Bounds on ground-state correlations in the t–J model on the comb at n = 2/3

Spin-½ electrons move on an infinite one-dimensional lattice with sites A and B in each cell, and the operators c are projected so that no site is doubly occupied. Each cell's bonds, with the far end's cell offset in brackets, are of two types:
  α (backbone): A–A(1), with t = 1, J = 2
  β (teeth): A–B, with t = 2, J = 8
Coordination numbers are 3 for A, and 1 for B.

  H = Σ_bonds [−t T_ij + J(S_i·S_j − (1/4) n_i n_j)],

with T_ij = Σ_σ (c†_iσ c_jσ + h.c.), n_i = n_i↑ + n_i↓ and S_i the spin at i. There are n = 2/3 electrons per site, or 4/3 per cell, and e is the ground-state energy per site. What can be proved about ⟨n(A0) n(B0)⟩ and ⟨T(A0,A1)⟩ and about other local means, in any ground state averaged over the translations and point symmetries of H? Sites are named by position, so B1 is site B of cell 1.

Bounds and proved ranges are rounded outwards (lower ends down, upper ends up), and a tiny safety margin can shift even round values. Percentages and ratios come from the printed numbers.

Averaging also over spin rotations changes none of the means bounded here. The state's expectation values (moments) have the given density, and obey four more kinds of constraint. Minimizing and maximizing a mean over all symmetric moments that do so is a semidefinite program, whose dual certifies the range.

Positivity: ⟨O†O⟩ ≥ 0 for every O on one bond, and for all linear combinations of the following. Operators are taken from windows: those of radius 0 to 8, counted in bonds, around the site B0 hold 1, 2, 4, 8, …, 24 and 28 sites. The largest supplies c_i. That of radius 4 supplies S_i; n_i; c†_i c_j; c_i c_j; ñ_i c_j; S_i c_j; S_i S_j. Here a pair i, j is a bond; ñ_i = n_i − 2/3. Adjoints and all spin components are included. These involve 591 moments and give e ≥ −2.85185.

Energy: a ground state lies below every trial state. Uncorrelated sites, filled at random, have energy −5/9. A Fermi sea with one fixed spin direction on each site in a quadrupled cell (a net spin of 0.06 per site, densities that differ by up to 0.77 on equivalent sites) gives e ≤ −1.59043. Matrix-product states of bond dimension 16 and 40 give e ≤ −2.82825 and −2.83879. Large domains of trial states with densities 0 and 1 give e ≤ −2.84990. So the moments' energy is held below −2.84990.

Stationarity: ⟨[H, O]⟩ = 0 for every number-conserving O. A search among O of low degree gave nine independent equations with no new moments, raising the bound to −2.85181. An example follows. We write S_ij = ½ c†_i σ c_j + h.c. (σ being the Pauli matrices).
O = Σ_σ c†_iσ c_jσ − h.c., with i = B0, j = A0, gives after merging equivalent terms
  −4⟨n(A0)⟩ + 4⟨n(B0)⟩ + 2⟨T(B0,A1)⟩ − ⟨n(A0) T(B0,A1)⟩ + ⟨n(A1) T(A0,B0)⟩ + 4⟨S(A0)·S(B0,A1)⟩ − 4⟨S(A1)·S(A0,B0)⟩ = 0.
From the best trial state's unrounded means these terms are about −2.67, 2.67, 0.00, 0.00, 0.00, 0.00 and 0.00, which cancel to two decimals.

Stability: the state is a ground state of H − μN for some chemical potential μ, so ⟨O†[H − μN, O]⟩ ≥ 0. This is imposed for linear combinations of one-site operators from the window of radius 4. Since μ is unknown, they have to conserve N. For Hermitian O it is the sum rule ⟨[O, [H, O]]⟩ ≥ 0:
  O = n(A0) gives 2⟨T(A0,B0)⟩ + 2⟨T(A0,A1)⟩ ≥ 0;
  O = Sᶻ(A0) gives 0.5⟨T(A0,B0)⟩ − (16/3)⟨S(A0)·S(B0)⟩ + 0.5⟨T(A0,A1)⟩ − (8/3)⟨S(A0)·S(A1)⟩ ≥ 0.

The table has the proved ranges as constraints are added, and then as some are weakened again.
constraints | ⟨n(A0) n(B0)⟩ | ⟨T(A0,A1)⟩ | seconds
single bonds and energy | 0.3926 to 0.6667 | −0.484 to 0.884 | <0.1
positivity and energy | 0.6398 to 0.6667 | −0.001 to 0.166 | 3
+ stationarity | 0.6400 to 0.6667 | −0.001 to 0.164 | 3
+ stability | 0.6400 to 0.6667 | −0.001 to 0.164 | 3
all four, with the mean-field ceiling −1.59043 | 0.3333 to 0.6667 | −0.001 to 0.650 | 2
no energy ceiling | 0.3333 to 0.6667 | −0.001 to 0.653 | 2
no energy ceiling and no stability | 0.3333 to 0.6667 | −0.660 to 0.655 | 2
For ⟨n(A0) n(B0)⟩, stationarity narrows the range hardly at all. With no ceiling it is 12 times as wide. For ⟨T(A0,A1)⟩, stationarity narrows the range by 1.2%. With no ceiling it is 4.0 times as wide, and there stability cuts 50% of the range.

With all constraints, the proved ranges are these, beside uncertified values.
mean | bonds apart | proved range | best trial state | mean field
⟨n(B0)⟩ | 0 | 0.6576 to 0.6668 | 0.6667 | 0.6136
⟨n(A0)⟩ | 0 | 0.6666 to 0.6757 | 0.6667 | 0.7197
⟨T(A0,A1)⟩ | 1 | −0.001 to 0.164 | 0.000 | 0.103
⟨T(A0,B0)⟩ | 1 | −0.001 to 0.050 | 0.000 | 0.314
⟨T(A0,B1)⟩ | 2 | −0.001 to 0.153 | 0.000 | 0.052
⟨T(A0,A2)⟩ | 2 | −0.043 to 0.095 | 0.000 | −0.017
⟨T(A0,B2)⟩ | 3 | −0.064 to 0.095 | 0.000 | −0.007
⟨S(A0)·S(B0)⟩ | 1 | −0.497 to −0.476 | −0.496 | −0.124
⟨S(A0)·S(A1)⟩ | 1 | −0.048 to −0.023 | −0.034 | −0.102
⟨S(A0)·S(B1)⟩ | 2 | 0.014 to 0.039 | 0.032 | 0.071
⟨S(A0)·S(A2)⟩ | 2 | −0.012 to 0.020 | 0.003 | 0.067
⟨S(A0)·S(B2)⟩ | 3 | −0.017 to 0.013 | −0.003 | −0.016
⟨n(A0) n(B0)⟩ | 1 | 0.6400 to 0.6667 | 0.6667 | 0.4997
⟨n(A0) n(A1)⟩ | 1 | 0.528 to 0.667 | 0.667 | 0.502
⟨n(A0) n(B1)⟩ | 2 | 0.535 to 0.667 | 0.667 | 0.436
⟨n(A0) n(A2)⟩ | 2 | 0.431 to 0.667 | 0.667 | 0.441

The sign of the spin correlation is antiferromagnetic for ⟨S(A0)·S(B0)⟩ and ⟨S(A0)·S(A1)⟩, and ferromagnetic for ⟨S(A0)·S(B1)⟩, and left open for ⟨S(A0)·S(A2)⟩ and ⟨S(A0)·S(B2)⟩. The ranges prove, for instance, ⟨S(A0)·S(A1)⟩ > ⟨S(A0)·S(B0)⟩. They exclude the mean-field value of 10 of these means. The energy itself is known to 0.083% of the 2.29434 gained over the uncorrelated sites: −2.85181 ≤ e ≤ −2.84990.